Four neutrons in the 0f7/2 shell with a delta force: bounds on the ground state

Four neutrons occupy one j = 7/2 orbit, a finite basis of 8 states, as in the simplest model of ⁴⁴Ca on a ⁴⁰Ca core. In MeV,
H = −2 n₀ − 0.48 n₂ − 0.23 n₄ − 0.12 n₆,
where n_J counts the pairs of angular momentum J = 0, 2, …, 6. The pair energies are those of an attractive contact force, scaled and rounded. Bound E, the lowest of the eight levels with any total spin I.

After allowing for any numerical error, bounds are rounded outwards (lower ones down, upper ones up). The percentage comes from the printed numbers.

⟨H⟩ depends only on the mean n_J ≥ 0, so minimizing it under any conditions that every state obeys bounds E from below. There are 4·3/2 = 6 pairs, so E ≥ 6·(−2) = −12. That minimum has n₀ = 6.

The square of the rank-k multipole operator (k = 1, …, 7) can't be negative. Recoupled into pairs, it is G_k = 4 + 2 Σ R_k(J) n_J ≥ 0, with R_k(J) = −8{7/2 7/2 J; 7/2 7/2 k} (a 6j symbol). With v particles unpaired (the seniority), the quasi-spin Casimir gives n₀ = (4 − v)(6 − v)/16. The levels divide into 1 with v = 0, 3 with v = 2 and 4 with v = 4, so n₀ ≤ 3/2.

Of these 8 inequalities the minimum violates five. Each step imposes the violated one that raises the bound most. Only the closest runners-up are named, and bounds come from the unrounded minima.
1. G₇ = 4 − (12870 n₀ + 6006 n₂ + 910 n₄ + 30 n₆)/6435 is −8 there. Imposing G₇ ≥ 0 gives E ≥ −4.463, at n₀ ≈ 1.99 and n₆ ≈ 4.01. In its place, n₀ ≤ 3/2 would give −5.160, G₁ (which was −8.0) would give −6.360 and G₃ (which was −8.0) would give −7.074.
2. Imposing n₀ ≤ 3/2 gives E ≥ −4.150, at n₀ = 3/2, n₂ = 45/98 and n₄ = 198/49. In its place, G₅ (which was −0.97) would give −4.226 and G₃ (which was −4.1) would give −4.424.
3. G₁ = 4 − (126 n₀ + 102 n₂ + 46 n₄ − 42 n₆)/63 is −2.69 there. Imposing G₁ ≥ 0 gives E ≥ −4.0050, at n₀ = 3/2, n₂ = 5/6, n₄ = 3/2 and n₆ = 13/6. In its place, G₅ (which was −2.1) would give −4.0050.
Now all 8 hold. The linear program's multipliers give a certificate, in which no term after the first is negative in this sector. Using Σ n_J = 6,
H = −801/200 + (143/560) G₇ + (859/700) (3/2 − n₀) + (43/800) G₁ ≥ −801/200.
Leaving out one group at a time, the linear program falls to −5.160 without the odd-rank G_k, and can spare seniority or the even-rank G_k.

Trial states in this sector bound E from above. The best vector in 8 determinants (10 ms), with n_J ≈ 1.50, 0.83, 1.50, 2.17, gives E ≤ −4.0049. (The state of seniority 0 does as well, to three decimals.) Before rounding, the best vector is within 10⁻⁶ MeV of the linear program (2 ms), so −4.0050 ≤ E ≤ −4.0049 MeV. The sum rule alone fell short by 350% of the 2.2842 MeV of binding below −1.7207, the mean energy of all states.

At fixed I, Σ J(J + 1) n_J is fixed too, and each spin gets its own lower bound and upper bound.
I | levels | linear program | E ≤
0 | 1 | −4.01 | −4.00
2 | 2 | −2.65 | −2.48
4 | 2 | −2.48 | −2.23
5 | 1 | −1.68 | −1.40
6 | 1 | −2.21 | −2.12
8 | 1 | −1.20 | −1.07
The ground state lies at or below −4.00. Run on all 6 possible spins, the linear program proves that it has I = 0, the least bound among the rest being −2.65 at I = 2.